A band-filling lower bound for the Kondo lattice model on the chain at n = 3/5

Spin-½ electrons move on an infinite one-dimensional lattice. Each site i also has a localized spin ½, labelled i′. The bonds are j–(j+1). Each site has two bonds.

  H = −Σ_bonds t T_ij + Σ_sites J_K S_i·S_i′,

with T_ij = Σ_σ (c†_iσ c_jσ + h.c.), n_i = n_i↑ + n_i↓ and S_i the spin at i. Here t = 1 and J_K = 2. There are n = 3/5 electrons per site, and e is the ground-state energy per site. How well does Pauli's principle for composite fermions bound e?

Bounds are rounded outwards (lower ones down, upper ones up). Gaps and percentages come from the printed numbers.

All sites are equivalent, so a ground state averaged over lattice symmetries and spin rotations has ⟨n_iσ⟩ = 3/10. Let F_i = (S_i′·σ)c_i, with σ the Pauli matrices, and y = S_i·S_i′. Summed over spin, c†F = 2y and F†F = (3/4)n_i − 2y. The mean anticommutators are 1 for c and 3/4 − 2⟨y⟩ for F, with no cross term, and ⟨y⟩ ≥ −9/20 makes the latter at most 33/20. For any μ and λ, H − (μ − 3λ/4)N is a quadratic form in (c, F), and each level ε of the hopping matrix gives it the block [[ε − μ, 0.5 + λ/2], [0.5 + λ/2, λ]]. Since 0 ≤ A†A ≤ {A, A†} for any sum A of these operators, the matching block of occupations lies between 0 and diag(1, 33/20). Its least energy f is the sum of the negative eigenvalues of that diagonal matrix times the form's block. They solve E² − τE + D = 0, with τ the product's trace and D its determinant. With both spins,
  e ≥ 0.6μ − 0.45λ + 2 avg f(ε),
where avg is the mean over the levels.

The band is ε = −2 cos k. Let w sum the products of t over the walks of j steps from the origin to each site. By j:
    1: 1 on (−1), (1). Σw² = 2.
    2: 2 on (0); 1 on (−2), (2). Σw² = 6.
    3: 3 on (−1), (1); 1 on (−3), (3). Σw² = 20.
    4: 6 on (0); 4 on (−2), (2); 1 on (−4), (4). Σw² = 70.
    5: 10 on (−1), (1); 5 on (−3), (3); 1 on (−5), (5). Σw² = 252.
    6: 20 on (0); 15 on (−2), (2); 6 on (−4), (4); 1 on (−6), (6). Σw² = 924.
The moment M_j = avg ε^j is (−1)^j w at the start, and M_2j = Σw². So M_2 = 2, M_4 = 6, M_6 = 20 and M_8 = 70, and odd ones vanish.

A site's |t| add up to 2, so x = ε/2 lies in [−1, 1], and any polynomial p(x) ≤ f there gives a bound. It suffices that p ≤ 0, p ≤ τ and p² − τp + D ≥ 0, which exact root isolation confirms. The mean of x^j is M_j/2^j.
  μ = −1.2, λ = 0.2: τ = ε + 1.53, D = 0.33ε − 0.198, p = −0.529x² + 0.529x − 0.133, and −0.81 + 2(−0.133 − 0.529 × 0.5) gives e ≥ −1.6050.
  μ = −1.3, λ = 0.2: τ = ε + 1.63, D = 0.33ε − 0.165, p = 0.083x⁴ + 0.133x³ − 0.54x² + 0.424x − 0.101, and −0.87 + 2(−0.101 − 0.54 × 0.5 + 0.083 × 0.375) gives e ≥ −1.5498.
  μ = −1.3, λ = 0.1: τ = ε + 1.465, D = 0.165ε − 0.284625, p = 0.023x⁶ − 0.076x⁵ − 0.052x⁴ + 0.252x³ − 0.345x² + 0.372x − 0.175, and −0.825 + 2(−0.175 − 0.345 × 0.5 − 0.052 × 0.375 + 0.023 × 0.3125) gives e ≥ −1.5447.
For the last, with each entry rounded from its exact value:
ε | τ | D | roots | f | p
−2 | −0.535 | −0.615 | −1.096, 0.561 | −1.096 | −1.097
−1.5 | −0.035 | −0.532 | −0.747, 0.712 | −0.747 | −0.749
−1 | 0.465 | −0.450 | −0.477, 0.942 | −0.477 | −0.479
−0.5 | 0.965 | −0.367 | −0.292, 1.257 | −0.292 | −0.294
0 | 1.465 | −0.285 | −0.174, 1.639 | −0.174 | −0.175
0.5 | 1.965 | −0.202 | −0.098, 2.063 | −0.098 | −0.100
1 | 2.465 | −0.120 | −0.048, 2.513 | −0.048 | −0.049
1.5 | 2.965 | −0.037 | −0.012, 2.977 | −0.012 | −0.014
2 | 3.465 | 0.045 | 0.013, 3.452 | 0 | −0.001

Upper bounds come from trial states. Uncorrelated sites, filled at random so as to minimize just the on-site terms, have energy −0.9. A Fermi sea among frozen local spins (hardly any net spin) gives e ≤ −1.1077. Matrix-product states of bond dimension 16, 40 and 100 give e ≤ −1.4257, −1.4278 and −1.4281. A gap is the distance from a lower bound to −1.4281, relative to the energy −0.9 + 1.4281 = 0.5281 gained over the uncorrelated sites.

Higher degrees use longer walks:
highest degree allowed | μ | λ | lower bound | gap | seconds
2 | −1.2 | 0.2 | −1.6050 | 33% | 0.2
4 | −1.3 | 0.2 | −1.5498 | 23% | 0.1
6 | −1.3 | 0.1 | −1.5447 | 22% | 0.2
8 | −1.33 | 0.14 | −1.5353 | 20% | 0.2
12 | −1.33 | 0.14 | −1.5343 | 20% | 0.3
16 | −1.32 | 0.14 | −1.5340 | 20% | 0.4
24 | −1.32 | 0.14 | −1.5337 | 20% | 0.7

Bounding the two parts of H separately gives −1.0326 for the free band (at degree 24) and −0.9 for the on-site term, or −1.9326 together, a gap of 96%. The table's last row closes 79% of that. With λ = 0, which leaves out the identity for F†F, degree 24 gives −1.6330 in place of −1.5337.

Anderson's bound instead spreads one cell of H − μN over equivalent terms of an operator h on the sites 0 1 2 3, numbered from 1, and takes its lowest level over all particle numbers. The best weights, at μ = −1.44, round to
  h = −0.51(T_12 + T_34)/2 − 0.49 T_23 + 0.44(S_1·S_1′ + S_4·S_4′)/2 + 1.56(S_2·S_2′ + S_3·S_3′)/2 + 0.28(n_1 + n_4)/2 + 1.16(n_2 + n_3)/2.
With 0, 1, 2, … electrons the lowest levels are about 0.00, −0.49, −0.625, −0.626, −0.54, −0.18, 0.20, 1.30, 2.88. The proved minimum gives e ≥ −0.6264 − 1.44 × 0.6 = −1.4904. A separate certificate, not shown, has less rounded coefficients, and its own minimum over all particle numbers gives −1.4894.
Below, J_K varies, and new upper bounds are from mean-field states or uncorrelated sites.
J_K | separate parts | degree 24 | cluster | upper bound
0.5 | −1.2576 | −1.0870 | −1.1350 | −1.0349
1 | −1.4826 | −1.2057 | −1.2007 | −1.0492
2 | −1.9326 | −1.5337 | −1.4894 | −1.4281
4 | −2.8326 | −2.3350 | −2.2842 | −1.8000
8 | −4.6326 | −4.0791 | −4.0155 | −3.6000
The cluster beats the degree-24 bound at J_K = 1, 2, 4 and 8.

Result: −1.4894 ≤ e ≤ −1.4281, a gap of 12%. The lower bound comes from the separate certificate for the cluster. The best mean-field energy found, −1.1077, is too high by 0.3204 to 0.3817.